Casimir bounds for spins 1/2 on an 8-site fragment of the face-centred cubic lattice

All 8 sites have spin s = 1/2. H = Σ J Sᵢ·Sⱼ over 12 bonds:
J = 2 on 1–2, 1–4, 2–6, 4–6, 4–7, 6–7
J = 1 on 1–3, 2–3, 3–4, 3–6, 4–5, 6–8
Bound E₀, the lowest of its 256 energies, by splitting H into solvable pieces.

Bounds are rounded outwards (lower ones down, upper ones up). Gaps, the slack and its shares come from the printed numbers.

If H is a sum of pieces, E₀ is at least the sum of their lowest eigenvalues. S(A) sums the spins on the sites A, so S(A)² = Σ s(s+1) + 2Σ Sᵢ·Sⱼ. Two such spins of sizes a and b, coupled to c (written a ⊗ b → c), have S(A)·S(B) = [c(c+1) − a(a+1) − b(b+1)]/2. Images are under (1 2)(4 6)(5 8).

Minimizing each bond, E₀ ≥ −6×2×(1/2)×(1/2 + 1) − 6×(1/2)×(1/2 + 1) = −13.5. That would need S₄·S(1,3,5,6,7) = −5×0.75 = −3.75, below its minimum −1.75.

A star is a site with some of its neighbours. A linear program shares the couplings among stars:
  S₄·S(1,3,5,6,7) ≥ −(1/2)×(5/2 + 1) = −1.75; likewise S₆·S(2,3,4,7,8)
  S₁·S(2,3,4) ≥ −(1/2)×(3/2 + 1) = −1.25; likewise S₂·S(1,3,6)
  S₇·S(4,6) ≥ −(1/2)×(1 + 1) = −1
Pairs in several pieces get their full J: 2×1 = 2 on 1–2, 1–4, 4–6, 4–7 (and pairs equivalent by symmetry). So E₀ ≥ −2×1.75 − 2×1.25 − 1 = −7. No weights do better: ⟨Sᵢ·Sⱼ⟩ = −0.75 on 1–2; −0.25 on 1–3, 1–4, 2–3, 2–6, 4–5, 4–6, 6–8; −0.5 on 3–4, 3–6, 4–7, 6–7 obeys all such inequalities at this energy. But it makes S(1,2,3)² = 2.25 + 2×(−0.75 − 2×0.25) = −0.25, below its minimum 0.75.

Adding triangles:
  (2/3) S₄·S(1,3,5,7) ≥ −(2/3)×(1/2)×(2 + 1) = −1; likewise S₆·S(2,3,7,8)
  (1/3) S₄·S(1,5,6) ≥ −(1/3)×(1/2)×(3/2 + 1) = −5/12; likewise S₆·S(2,4,8)
  (2/3) S₁·S(2,4) ≥ −(2/3)×(1/2)×(1 + 1) = −2/3; likewise S₂·S(1,6)
  (1/3) S(1,2,3)² ≥ (1/3)×(1/2)×(3/2) = 1/4
  (1/6) S(1,3,4)² ≥ (1/6)×(1/2)×(3/2) = 1/8; likewise S(2,3,6)²
  (2/3) S(4,6,7)² ≥ (2/3)×(1/2)×(3/2) = 1/2
Pairs in several pieces get their full J: 3×2/3 = 2 on 1–2; 2/3 + 1/3 = 1 on 1–3, 3–4, 4–5; 2×2/3 + 2×1/3 = 2 on 1–4; 4/3 + 2×1/3 = 2 on 4–6; 4/3 + 2/3 = 2 on 4–7 (and pairs equivalent by symmetry). Subtract the squares' s(s+1) terms, 4×(3/4) = 3. So E₀ ≥ −2×1 − 2×5/12 − 2×2/3 + 1/4 + 2×1/8 + 1/2 − 3 = −37/6. Bicliques such as S(1,6)·S(2,3,4) gain nothing.

S(A)², S(B)² and S(A)·S(B) commute, so mixed pieces are solvable too, bonded or not:
  (9/14) S₄·S(1,3,5,6,7) + (1/14) S(1,3,5,6,7)² is least at 1/2 ⊗ 3/2 → 1: (9/14)×(−5/4) + (1/14)×(15/4) = −15/28 [2 images]
  (5/14) S(1,2,4,6,7)² ≥ (5/14)×(1/2)×(3/2) = 15/56
  (9/14) S₁·S(2,3,4) + (3/28) S(2,3,4)² is least at 1/2 ⊗ 3/2 → 1: (9/14)×(−5/4) + (3/28)×(15/4) = −45/112 [2 images]
  −(1/7) S(1,5)·S(6,7) − (1/14) S(1,5)² + (1/14) S(6,7)² is least at 1 ⊗ 1 → 2: −(1/7)×1 − (1/14)×2 + (1/14)×2 = −1/7 [2 images]
  −(5/7) S₁·S(6,7) + (5/28) S(6,7)² is least at 1/2 ⊗ 1 → 3/2: −(5/7)×(1/2) + (5/28)×2 = 0 [2 images]
  −(3/14) S₁·S₆ ≥ −(3/14)×(1/2)×(1/2) = −3/56; likewise S₂·S₄
  −(1/7) S₃·S₅ ≥ −(1/7)×(1/2)×(1/2) = −1/28; likewise S₃·S₈
  −(2/7) S₃·S₇ ≥ −(2/7)×(1/2)×(1/2) = −1/14
  (5/14) S₄·S₅ ≥ −(5/14)×(1/2)×(1/2 + 1) = −15/56; likewise S₆·S₈
Pairs in several pieces get their full J: 5/7 + 2×9/14 = 2 on 1–2, 1–4, 4–6; 9/14 + 3/14 + 1/7 = 1 on 1–3, 3–4; 1/7 − 1/7 = 0 on 1–5, 3–5, 4–8, 5–7; 5/7 + 3/14 + 1/7 − 1/7 − 3/14 − 5/7 = 0 on 1–6; 5/7 + 1/7 − 1/7 − 5/7 = 0 on 1–7; 2×1/7 − 2/7 = 0 on 3–7; 9/14 + 5/14 = 1 on 4–5; 5/7 + 9/14 + 5/14 + 2×1/7 = 2 on 4–7 (and pairs equivalent by symmetry). Subtract the squares' s(s+1) terms, (27/7)×(3/4) = 81/28. So E₀ ≥ −2×15/28 + 15/56 − 2×45/112 − 2×1/7 − 2×3/56 − 2×1/28 − 1/14 − 2×15/56 − 81/28 = −39/7.

Any state's mean energy bounds E₀ from above. A collinear state with 2, 4, 8 down frustrates 1–3, 3–6, 6–7 and gives −5×0.5 − 4×0.25 + 2×0.25 + 0.5 = −2.5. In a coupled state Sᵢ acts as gᵢS(A) (projection theorem), with g = 1 at first. Joining A to B adds the energy K times the product S(A)·S(B), where K = Σ J gᵢgⱼ over the bonds between them:
  Align S(2,4) to 1: g = 1/2.
  Align S(5,6) to 1: g = 1/2.
  S(5,6) with S₇, 1 ⊗ 1/2 → 1/2: product (0.75 − 2 − 0.75)/2 = −1, K = 2×(1/2) = 1, energy −1; g scales by (2 − 1)/0.75 = 4/3 and −1/3.
  S₃ with S(5,6,7), 1/2 ⊗ 1/2 → 1: product (2 − 0.75 − 0.75)/2 = 0.25, K = 1×(2/3) = 2/3, energy 1/6; g scales by 1/2 and 1/2.
  S₁ with S(2,4), 1/2 ⊗ 1 → 1/2: product (0.75 − 0.75 − 2)/2 = −1, K = 2×2×(1/2) = 2, energy −2; g scales by (0.75 − 1)/0.75 = −1/3 and 4/3.
  S(1,2,4) with S(3,5,6,7), 1/2 ⊗ 1 → 1/2: product (0.75 − 0.75 − 2)/2 = −1, K = 1×(−1/3)×(1/2) + 2×1×(1/2)×(2/3) + 2×2×(1/3)×(2/3) + 1×(1/3)×(2/3) + 2×(−1/6)×(2/3) = 25/18, energy −25/18; g scales by (0.75 − 1)/0.75 = −1/3 and 4/3.
  S(1…7) with S₈, 1/2 ⊗ 1/2 → 0: product (0 − 0.75 − 0.75)/2 = −0.75, K = 1×(4/9) = 4/9, energy −1/3.
So E₀ ≤ −1 + 1/6 − 2 − 25/18 − 1/3 = −41/9, with S = 0.

method | certified E₀ | relative gap to −4.9071
12 bonds | ≥ −13.5000 | 175%
+ 72 stars | ≥ −7.0000 | 43%
+ 5 triangles | ≥ −6.1667 | 26%
+ 8 bicliques | ≥ −6.1667 | 26%
16 pieces as above | ≥ −5.5715 | 14%
best mixed pieces found (<0.1 s) | ≥ −5.3291 | 8.6%
SDP, ⟨O†O⟩ ≥ 0 for O linear in the spins (16 moments, <0.1 s) | ≥ −8.6010 | 75%
SDP, O quadratic (127 moments, <0.1 s) | ≥ −5.0024 | 1.9%
collinear | ≤ −2.5000 | 49%
coupled | ≤ −4.5555 | 7.2%
diagonalization (blocks ≤ 28, <0.1 s) | −4.9072 to −4.9071 | 0

Uncertified ⟨Sᵢ·Sⱼ⟩, averaged over images, in the ground state (coupled state in brackets): −0.597 (−0.500) on 1–2, −0.029 (−0.083) on 1–3, −0.254 (−0.361) on 1–4, −0.241 (−0.083) on 3–4, −0.430 (−0.278) on 4–5, −0.057 (−0.222) on 4–6, −0.296 (−0.194) on 4–7. The last split's slack, −4.9071 + 5.5715 = 0.6644, divides among its pieces by how far their means in that state (from unrounded correlations) exceed their minima:
piece | mean | minimum | share with images
(5/14) S₄·S₅ | −0.154 | −15/56 | 34%
(9/14) S₁·S(2,3,4) + (3/28) S(2,3,4)² | −0.343 | −45/112 | 18%
−(5/7) S₁·S(6,7) + (5/28) S(6,7)² | 0.046 | 0 | 14%
(9/14) S₄·S(1,3,5,6,7) + (1/14) S(1,3,5,6,7)² | −0.504 | −15/28 | 10%
−(1/7) S(1,5)·S(6,7) − (1/14) S(1,5)² + (1/14) S(6,7)² | −0.115 | −1/7 | 8%
(5/14) S(1,2,4,6,7)² | 0.319 | 15/56 | 8%
−(3/14) S₁·S₆ | −0.039 | −3/56 | 4%
−(1/7) S₃·S₅ | −0.024 | −1/28 | 4%
−(2/7) S₃·S₇ | −0.0691 | −1/14 | <0.5%

Diagonalization finds S = 1 for the ground state, not the coupled state's 0. It puts other total spins, led by 0, above −4.7297, so at least 0.1774 higher.